Ground-state bootstrap of an anharmonic well in a magnetic field

A spinless particle of unit mass and charge moves in ℝ², with ħ = 1, in a uniform field B = 2 across the plane. H = ½(p − A)² + V, with A = ½B(−y, x) and
  V = −2(x² + y²) + (x² + y²)² + 0.5x²y² − 0.5x.
Bound the ground energy E₀ on both sides.

Bounds, including those on V and trial energies, are rounded outwards (lower ones down, upper ones up). Widths, growth factors and percentages come from the printed numbers, and keep two significant digits.

Expanded,
  H = 0.5p_x² + 0.5p_y² − xp_y + yp_x + x⁴ + 2.5x²y² + y⁴ − 1.5x² − 1.5y² − 0.5x.
Means are averaged over the symmetry y → −y with complex conjugation. The equations of motion are
  i[H, x] = p_x + y
  i[H, y] = p_y − x
  i[H, p_x] = p_y − 4x³ − 5xy² + 3x + 0.5
  i[H, p_y] = −p_x − 5x²y − 4y³ + 3y
and stationarity gives
  O = y: ⟨p_y⟩ − ⟨x⟩ = 0
  O = p_x: ⟨p_y⟩ − 4⟨x³⟩ − 5⟨xy²⟩ + 3⟨x⟩ + 0.5 = 0
  O = xy: ⟨xp_y⟩ + ⟨yp_x⟩ − ⟨x²⟩ + ⟨y²⟩ = 0
  O = xp_x: ⟨p_x²⟩ + ⟨xp_y⟩ + ⟨yp_x⟩ − 4⟨x⁴⟩ − 5⟨x²y²⟩ + 3⟨x²⟩ + 0.5⟨x⟩ = 0
  O = yp_y: ⟨p_y²⟩ − ⟨xp_y⟩ − ⟨yp_x⟩ − 5⟨x²y²⟩ − 4⟨y⁴⟩ + 3⟨y²⟩ = 0
No operator lowers the ground energy, so ⟨O†[H, O]⟩ ≥ 0:
  O = x − iy: −⟨xp_y⟩ + ⟨yp_x⟩ + ⟨x²⟩ + ⟨y²⟩ + 1 ≥ 0
  O = p_x + ip_y: −⟨p_x²⟩ − ⟨p_y²⟩ + 4⟨x³p_y⟩ − 5⟨x²yp_x⟩ + 5⟨xy²p_y⟩ − 4⟨y³p_x⟩ − 3⟨xp_y⟩ + 3⟨yp_x⟩ − 0.5⟨p_y⟩ + 8.5⟨x²⟩ + 8.5⟨y²⟩ − 3 ≥ 0
  O = p_x − ip_y: ⟨p_x²⟩ + ⟨p_y²⟩ − 4⟨x³p_y⟩ + 5⟨x²yp_x⟩ − 5⟨xy²p_y⟩ + 4⟨y³p_x⟩ + 3⟨xp_y⟩ − 3⟨yp_x⟩ + 0.5⟨p_y⟩ + 8.5⟨x²⟩ + 8.5⟨y²⟩ − 3 ≥ 0
  O = p_x − ix: −⟨p_x²⟩ + ⟨xp_y⟩ − ⟨yp_x⟩ − 4⟨x⁴⟩ − 5⟨x²y²⟩ + 9⟨x²⟩ + 2.5⟨y²⟩ + 0.5⟨x⟩ − 1 ≥ 0
  O = p_y − iy: −⟨p_y²⟩ + ⟨xp_y⟩ − ⟨yp_x⟩ − 5⟨x²y²⟩ − 4⟨y⁴⟩ + 2.5⟨x²⟩ + 9⟨y²⟩ − 1 ≥ 0
Products of x and p are Weyl-ordered.

The lowest Landau level and V ≥ −1.515, which a sum of squares proves, give E₀ ≥ −0.515. With mixed moments, H equals −0.07 + v†Gv, where the positive pivots of G's Gaussian elimination show that it is a sum of squares:
  v = (p_y, ip_x, y², ixy, x², iy, x, 1), G = [0.5, −0.4617, 0, −0.0735, 0, −0.5152, −0.5, 0; −0.4617, 0.5, 0.206, 0, 0.206, 0.5, 0.4983, −0.2165; 0, 0.206, 1, −0.1861, 0.9955, 0.0668, 0.0011, −1.025; −0.0735, 0, −0.1861, 0.509, −0.1861, −0.0011, 0.0385, 0.1956; 0, 0.206, 0.9955, −0.1861, 1, 0.0668, 0, −1.024; −0.5152, 0.5, 0.0668, −0.0011, 0.0668, 0.55, 0.5276, −0.0703; −0.5, 0.4983, 0.0011, 0.0385, 0, 0.5276, 0.548, −0.00725; 0, −0.2165, −1.025, 0.1956, −1.024, −0.0703, −0.00725, 1.0835], pivots ≈ 0.50, 0.074, 0.42, 0.44, 0.0090, 0.0043, 0.0051, 0.031
So E₀ ≥ −0.07.

By themselves, squares O†O with O above weight 2 add nothing, since their leading terms can't cancel. They count in the rows that impose both ⟨O†O⟩ ≥ 0 and ⟨O†[H, O]⟩ ≥ 0. The weights are 1 for x and y and 2 for each momentum. The table has the least and greatest ⟨H⟩ that the constraints allow, for all O up to a weight, from exactly checked semidefinite duals. The width between them is relative to E₀ − min V ≈ 2.01.

constraints | free moments | lower | upper | width | seconds
squares only | 16 | −0.04 | none | — | 0.01
both, weight 2 | 13 | −0.04 | 1.03 | 0.53 | 0.03
both, weight 3 | 27 | 0.475 | 0.68 | 0.10 | 0.08
both, weight 4 | 43 | 0.49490 | 0.4985 | 0.0018 | 0.4
both, weight 5 | 70 | 0.49509181 | 0.495106 | 7.1×10⁻⁶ | 2
both, weight 6 | 99 | 0.49509272 | 0.49509279 | 3.5×10⁻⁸ | 11

A trial state with 46 oscillator states a mode gives E₀ ≤ 0.49509273. With constraints left out at weight 4, each bound's distance from the opposite end of the best interval, [0.49509272, 0.49509273], grows by the factor in brackets:

restriction | lower | upper
momenta appear in no product | 0.37 (×650) | 0.99 (×150)
no product of two momenta | 0.4940 (×5.7) | 0.515 (×5.8)
no O above weight 2 mixes variables | 0.462 (×170) | 0.64 (×43)
⟨O†[H, O]⟩ ≥ 0 only to weight 3, stationarity kept | 0.482 (×68) | 0.68 (×54)
⟨O†O⟩ only to weight 3 | 0.4894 (×30) | 0.575 (×23)

With ⟨H⟩ at most the trial state's energy, the constraints bound other means, beside uncertified values.

mean of | certified at weight 4 | an optimum with squares only
L = xp_y − yp_x | [0.1954, 0.1986] | 0.075
x² + y² | [0.8152, 0.8170] | 1.01
x | [0.4301, 0.4328] | 0.13
x² − y² | [0.1311, 0.1341] | −0.22
(x² + y²)² | [1.0882, 1.0913] | 1.06

The trial states (x + iy)ᵐ exp(−(x² + y²)/4v) have energies
  m = 0: 0.25/v − 3v + 8.5v² ≤ 0.692 at v = 0.32
  m = 1: 0.5/v − 1 − 6v + 25.5v² ≤ 1.087 at v = 0.26
At B = 0, weight 4 and a trial state put the ground energy in [0.15250, 0.15278], so the diamagnetic shift is in [0.342312, 0.342593]. Keeping the zero-field state adds B²⟨x² + y²⟩/8 ≈ 0.4306, which is 26% above the shift's upper bound. In other fields, at weight 4:

B | E₀ | ⟨xp_y − yp_x⟩
1 | [0.2445, 0.2534] | [0.061, 0.072]
3 | [0.8386, 0.8402] | [0.5116, 0.5192]
4 | [1.2197, 1.2230] | [0.9587, 0.9674]